Ground-state bootstrap of a circuit of five Josephson junctions on three islands

Superconducting islands 1, 2 and 3 and the ground, 0, are joined by the junctions 1–0, 1–2 (area 0.5, flux phase π), 2–0 (area 0.5), 2–3 and 3–0. A junction of the default area, 1, has capacitance C and Josephson energy 1, in units of e²/2C. A further capacitance 0.5C joins each of 1–2 and 2–3. H = 4nᵀc⁻¹n + V, where c is the capacitance matrix in units of C, nⱼ = −i ∂/∂φⱼ counts Cooper pairs, with no cut-off, and
  V = −cos φ₁ − 0.5 cos φ₂ − cos φ₃ + 0.5 cos(φ₁ − φ₂) − cos(φ₂ − φ₃).
Bound the ground energy E₀ on both sides.

Bounds, including derived ones, are rounded outwards (lower ones down, upper ones up). Gaps and growth factors come from the printed numbers.

Here c = [2, −1, 0; −1, 3, −1.5; 0, −1.5, 2.5], so the charging energy is 2.625n₁² + 2.5n₁n₂ + 1.5n₁n₃ + 2.5n₂² + 3n₂n₃ + 2.5n₃². The ground state is invariant under (φ₁, φ₂, φ₃) → (−φ₁, −φ₂, −φ₃). For an angle θ, write i[H, θ] = 2κm with [θ, m] = i, and V′ = i[m, V]. The stationarity of m sin tθ is the recursion 2κt⟨m cos tθ m⟩ = ⟨V′ sin tθ⟩ − ½κt³⟨cos tθ⟩. For instance, at t = 1:
  θ = φ₁: κ = 2.625, m = (21n₁ + 10n₂ + 6n₃)/21, V′ = (42 sin φ₁ + 10 sin φ₂ + 12 sin φ₃ − 11 sin(φ₁ − φ₂) + 8 sin(φ₂ − φ₃))/42
    ⟨m cos θ m⟩ = (168 − 441⟨cos φ₁⟩ − 44⟨cos φ₂⟩ − 168⟨cos 2φ₁⟩ − 40⟨cos(φ₁ + φ₂)⟩ − 48⟨cos(φ₁ + φ₃)⟩ + 48⟨cos(φ₁ − φ₃)⟩ + 40⟨cos(φ₁ − φ₂)⟩ + 44⟨cos(2φ₁ − φ₂)⟩ − 32⟨cos(φ₁ + φ₂ − φ₃)⟩ + 32⟨cos(φ₁ − φ₂ + φ₃)⟩)/1764
  θ = φ₁ − φ₂: κ = 2.625, m = (11n₁ − 10n₂ − 6n₃)/21, V′ = (22 sin φ₁ − 10 sin φ₂ − 12 sin φ₃ − 21 sin(φ₁ − φ₂) − 8 sin(φ₂ − φ₃))/42
    ⟨m cos θ m⟩ = (−84 + 40⟨cos φ₁⟩ + 88⟨cos φ₂⟩ + 32⟨cos(φ₁ − φ₃)⟩ − 441⟨cos(φ₁ − φ₂)⟩ − 88⟨cos(2φ₁ − φ₂)⟩ + 48⟨cos(φ₁ − φ₂ + φ₃)⟩ − 48⟨cos(φ₁ − φ₂ − φ₃)⟩ − 40⟨cos(φ₁ − 2φ₂)⟩ + 84⟨cos(2φ₁ − 2φ₂)⟩ − 32⟨cos(φ₁ − 2φ₂ + φ₃)⟩)/1764

For a real periodic F, H is the local energy ε = (H exp F)/exp F plus a positive form in the operators ∂ⱼ − ∂ⱼF. Take
  F = 0.26 cos φ₁ + 0.15 cos φ₂ + 0.29 cos φ₃ − 0.09 cos(φ₁ − φ₂) + 0.33 cos(φ₂ − φ₃)
  ∂₁F = −0.26 sin φ₁ + 0.09 sin(φ₁ − φ₂)
  ∂₂F = −0.15 sin φ₂ − 0.09 sin(φ₁ − φ₂) − 0.33 sin(φ₂ − φ₃)
  ∂₃F = −0.29 sin φ₃ + 0.33 sin(φ₂ − φ₃)
  ε = (−54641 − 48100 cos φ₁ − 30164 cos φ₂ − 51920 cos φ₃ + 14196 cos 2φ₁ + 7800 cos(φ₁ + φ₂) + 9048 cos(φ₁ + φ₃) − 6672 cos(φ₁ − φ₃) + 34400 cos(φ₁ − φ₂) + 4500 cos 2φ₂ + 10440 cos(φ₂ + φ₃) − 64840 cos(φ₂ − φ₃) + 16820 cos 2φ₃ − 5148 cos(2φ₁ − φ₂) + 6864 cos(φ₁ + φ₂ − φ₃) − 3732 cos(φ₁ − φ₂ + φ₃) − 3132 cos(φ₁ − φ₂ − φ₃) − 2700 cos(φ₁ − 2φ₂) + 7920 cos(2φ₂ − φ₃) + 15312 cos(φ₂ − 2φ₃) + 1701 cos(2φ₁ − 2φ₂) − 2376 cos(φ₁ − 2φ₂ + φ₃) + 17424 cos(2φ₂ − 2φ₃))/160000
A sum of squares proves ε ≥ −1.07, so E₀ ≥ −1.07.

At level L, an operator O combines products of up to L of V's exponentials, and of up to L − 1 with one nⱼ. Every state has ⟨O†O⟩ ≥ 0, and the ground state is stationary and has ⟨O†[H, O]⟩ ≥ 0 too. The least and greatest ⟨H⟩ that they allow bound E₀, by exactly checked semidefinite duals. The gap is from the lower bound to the best trial energy, relative to the energy gained from V, −E₀ ≈ 0.710.

L | operators | lower, from ⟨O†O⟩ alone | lower | upper | gap | seconds
1 | 14 | −1.049 | −0.851 | none | 0.20 | 0.1
2 | 78 | −0.732 | −0.7114 | 0.563 | 0.0017 | 12

Trial states give E₀ ≤ −0.470 (a product state) and E₀ ≤ −0.7102 (all |nⱼ| ≤ 9). The bootstrap's upper bound can't pass about −0.21, the ground energy with n shifted by (0.5, 0.5, 0), whose commutators are the same. With constraints left out at level 2:

restriction | lower | distance from the best trial energy grows by
no exponential multiplies an nⱼ | −0.734 | ×20
only multiples of one term's angle | −0.7166 | ×5.3
no new operator uses φ₃ | −0.739 | ×24

The constraints bound other means too. The last two columns are uncertified.

mean of | certified at level 2, with ⟨H⟩ ≤ the trial energy | an optimum of ⟨O†O⟩ ≥ 0 at level 1 | product state
cos φ₁ | [0.269, 0.291] | 0.39 | 0.30
cos(φ₁ − φ₂) | [−0.023, −0.0006] | 0.022 | 0.086
cos φ₂ | [0.293, 0.324] | 0.39 | 0.29
cos(φ₂ − φ₃) | [0.454, 0.485] | 0.55 | 0.12

O = 0.8 sin φ₁ − 0.7 sin φ₂ − 0.5 sin φ₃ + 0.9 sin(φ₁ − φ₂) − sin(φ₂ − φ₃) has zero mean, ⟨O[H, O]⟩ ≤ 4.756 and ⟨O²⟩ ≥ 2.438, so E₁ − E₀ ≤ 1.951 (diagonalization gives 1.777). With a flux phase of π on junction 2–3 instead, level 2 and a trial state put E₀ in [−0.6047, −0.6031], higher by at least 0.105. Second-order perturbation theory gives −0.7381, which is provably too low.